The first gap of a non-separable two-dimensional optical lattice, without searching the zone

An atom in the infinite continuum has H = −(∂x² + 1.5∂y²) + V, of period 2π in each coordinate, with

V = −0.6 C₁ − 0.8 C₂ + 0.4 C₃ − 0.2 C₄ + 0.3 C₅
C₁ = cos x
C₂ = cos y
C₃ = cos 2x
C₄ = cos x cos y
C₅ = cos 2x cos y

All quantities are dimensionless, and Eₙ(k) is the nth Bloch level. Bound Δ = min E₂(k) − max E₁(k).

Bounds are rounded outwards (lower ones down, upper ones up). Percentages and bounds on Δ come from the printed numbers.

First compare with separable potentials. For factors in [−1, 1], a product falls short of 1 by at most the sum of their shortfalls, and is at most the mean of their squares. Both bounds are exact at the origin:

−1 + cos x + cos y ≤ C₄ ≤ 1/2 + (1/4) cos 2x + (1/4) cos 2y
−1 + cos 2x + cos y ≤ C₅ ≤ 1/2 + (1/4) cos 4x + (1/4) cos 2y
V ≥ V₋ = −0.4 − 0.6 cos x + 0.65 cos 2x − 0.5 cos y − 0.05 cos 2y
V ≤ V₊ = 0.35 − 0.8 cos x + 0.4 cos 2x + 0.075 cos 4x − cos y + 0.075 cos 2y

Their bands are sums of one-dimensional bands, whose edges are periodic or antiperiodic levels. Leaving out the constants:

axis | V₋: band 1 starts above | V₋: band 2 starts above | V₊: band 1 ends below
x | −0.158 | 0.335 | −0.171
y | −0.082 | 0.606 | −0.185

So E₁ ≤ 0.35 − 0.171 − 0.185 = −0.006 and, exciting along x, E₂ ≥ −0.4 + 0.335 − 0.082 = −0.147. These bounds overlap, so they don't decide whether there is a gap.

Next put walls at x, y = ±π. Every Bloch state is allowed by free (Neumann) walls, and every state within hard (Dirichlet) walls obeys any Bloch condition. So at all k, E₂ is at least the second free level N₂, and E₁ at most the first hard level D₁. The box's states separate by parity. Term by term V ≥ −(0.6×1 + 0.8×1 + 0.4×1 + 0.2×1 + 0.3×1) = −2.3, and subdividing the cell proves V ≥ v = −1.62.

The factor cosⁿ(x/2) vanishes on the walls, and has ⟨−∂x²⟩ = n²/(8n − 4) and ⟨cos hx⟩ = n!²/[(n − h)!(n + h)!]. The product with n = 1 and 2 has kinetic energy 1/4 + 1/2, and ⟨C₁⟩ = 1/2, ⟨C₂⟩ = 2/3, ⟨C₃⟩ = 0, ⟨C₄⟩ = 1/3 and ⟨C₅⟩ = 0. So D₁ ≤ −0.150, which with the bound from V₋ gives Δ ≥ 0.003.

N₂ is the least of the second all-even free level and the other parities' lowest ones. To see how one is bounded, take the lowest that is odd only in x.

function | kinetic energy t | mean square
f₁ = sin(x/2) | 0.25 | 1/2
f₂ = sin(x/2) cos y | 1.75 | 1/4
f₃ = sin(3x/2) | 2.25 | 1/2
f₄ = sin(3x/2) cos y | 3.75 | 1/4
f₅ = sin(5x/2) | 6.25 | 1/2
f₆ = sin(x/2) cos 2y | 6.25 | 1/4
f₇ = sin(5x/2) cos y | 7.75 | 1/4
f₈ = sin(3x/2) cos 2y | 8.25 | 1/4
f₉ = sin(5x/2) cos 2y | 12.25 | 1/4

C₁f₁ = −(1/2) f₁ + (1/2) f₃
C₂f₁ = f₂
C₃f₁ = −(1/2) f₃ + (1/2) f₅
C₄f₁ = −(1/2) f₂ + (1/2) f₄
C₅f₁ = −(1/2) f₄ + (1/2) f₇
Vf₁ = 0.3 f₁ − 0.7 f₂ − 0.5 f₃ − 0.25 f₄ + 0.2 f₅ + 0.15 f₇
C₁f₂ = −(1/2) f₂ + (1/2) f₄
C₂f₂ = (1/2) f₁ + (1/2) f₆
C₃f₂ = −(1/2) f₄ + (1/2) f₇
C₄f₂ = −(1/4) f₁ + (1/4) f₃ − (1/4) f₆ + (1/4) f₈
C₅f₂ = −(1/4) f₃ + (1/4) f₅ − (1/4) f₈ + (1/4) f₉
Vf₂ = −0.35 f₁ + 0.3 f₂ − 0.125 f₃ − 0.5 f₄ + 0.075 f₅ − 0.35 f₆ + 0.2 f₇ − 0.125 f₈ + 0.075 f₉

Orthogonal to f₁ and f₂, H ≥ t + v ≥ 2.25 − 1.62 = 0.63. So E = −0.07 is a lower bound if the Schur complement of H − E on f₁ and f₂ is nonnegative. Each other function lowers that by at most the product of its couplings over t + v − E, which leaves 1/2 × [[a, b], [b, c]], with
a = 0.62 − 0.25/0.7 − 0.03125/2.2 − 0.04/4.7 − 0.01125/6.2 ≥ 0.238
c = 1.06 − 0.015625/0.7 − 0.125/2.2 − 0.066875/4.7 − 0.02/6.2 − 0.0078125/6.7 − 0.0028125/10.7 ≥ 0.961
|b| = |−0.35 − 0.0625/0.7 − 0.0625/2.2 − 0.015/4.7 − 0.015/6.2| ≤ 0.474
As a > 0 and ac ≥ b², this level is at least −0.07. That is above the −0.147 from V₋.

In large bases of sines and cosines, Ritz's method and a Schur complement, with V ≥ −1.62 on the omitted functions, give:

walls | first function | its energy | lowest level | second level
free | 1 | 0 | [−0.377, −0.376] | [1.149, 1.150]
free | sin(y/2) | 0.775 | [0.595, 0.596] | –
free | sin(x/2) | 0.55 | [0.19163, 0.19164] | –
free | sin(x/2) sin(y/2) | 1.275 | [1.130, 1.131] | –
hard | cos(x/2) cos(y/2) | −0.125 | [−0.19825, −0.19824] | –

So N₂ ≥ 0.19163, from the sin(x/2) level, D₁ ≤ −0.19824, and Δ ≥ 0.38987. Conversely, E₂ ≤ 0.19164 at k = (1/2, 0) and E₁ ≥ −0.19825 at (1/2, 1/2), so Δ ≤ 0.38989. Reflected in the walls, a box's states are Bloch states, and here the walls lose nothing within the precision. Smaller bases, with at least one function for each level, fall short of that upper bound on Δ as follows.

kinetic energy up to | free functions | N₂ ≥ | D₁ ≤ | Δ ≥ | relative shortfall | time
1 | 5 | −0.37 | −0.12 | −0.25 | 164% | 6 ms
2.5 | 10 | 0.13 | −0.12 | 0.25 | 36% | 21 ms
5 | 17 | 0.189 | −0.184 | 0.373 | 4.3% | 8 ms
10 | 33 | 0.19154 | −0.19817 | 0.38971 | 0.046% | 9 ms
20 | 60 | 0.19163 | −0.19823 | 0.38986 | 0.0077% | 11 ms

Moving one pair of walls to 0 and 2π gives N₂ ≥ −0.302 and D₁ ≤ 0.305 for x; N₂ ≥ −0.27 and D₁ ≤ 0.688 for y. Each of these fails to separate the bands.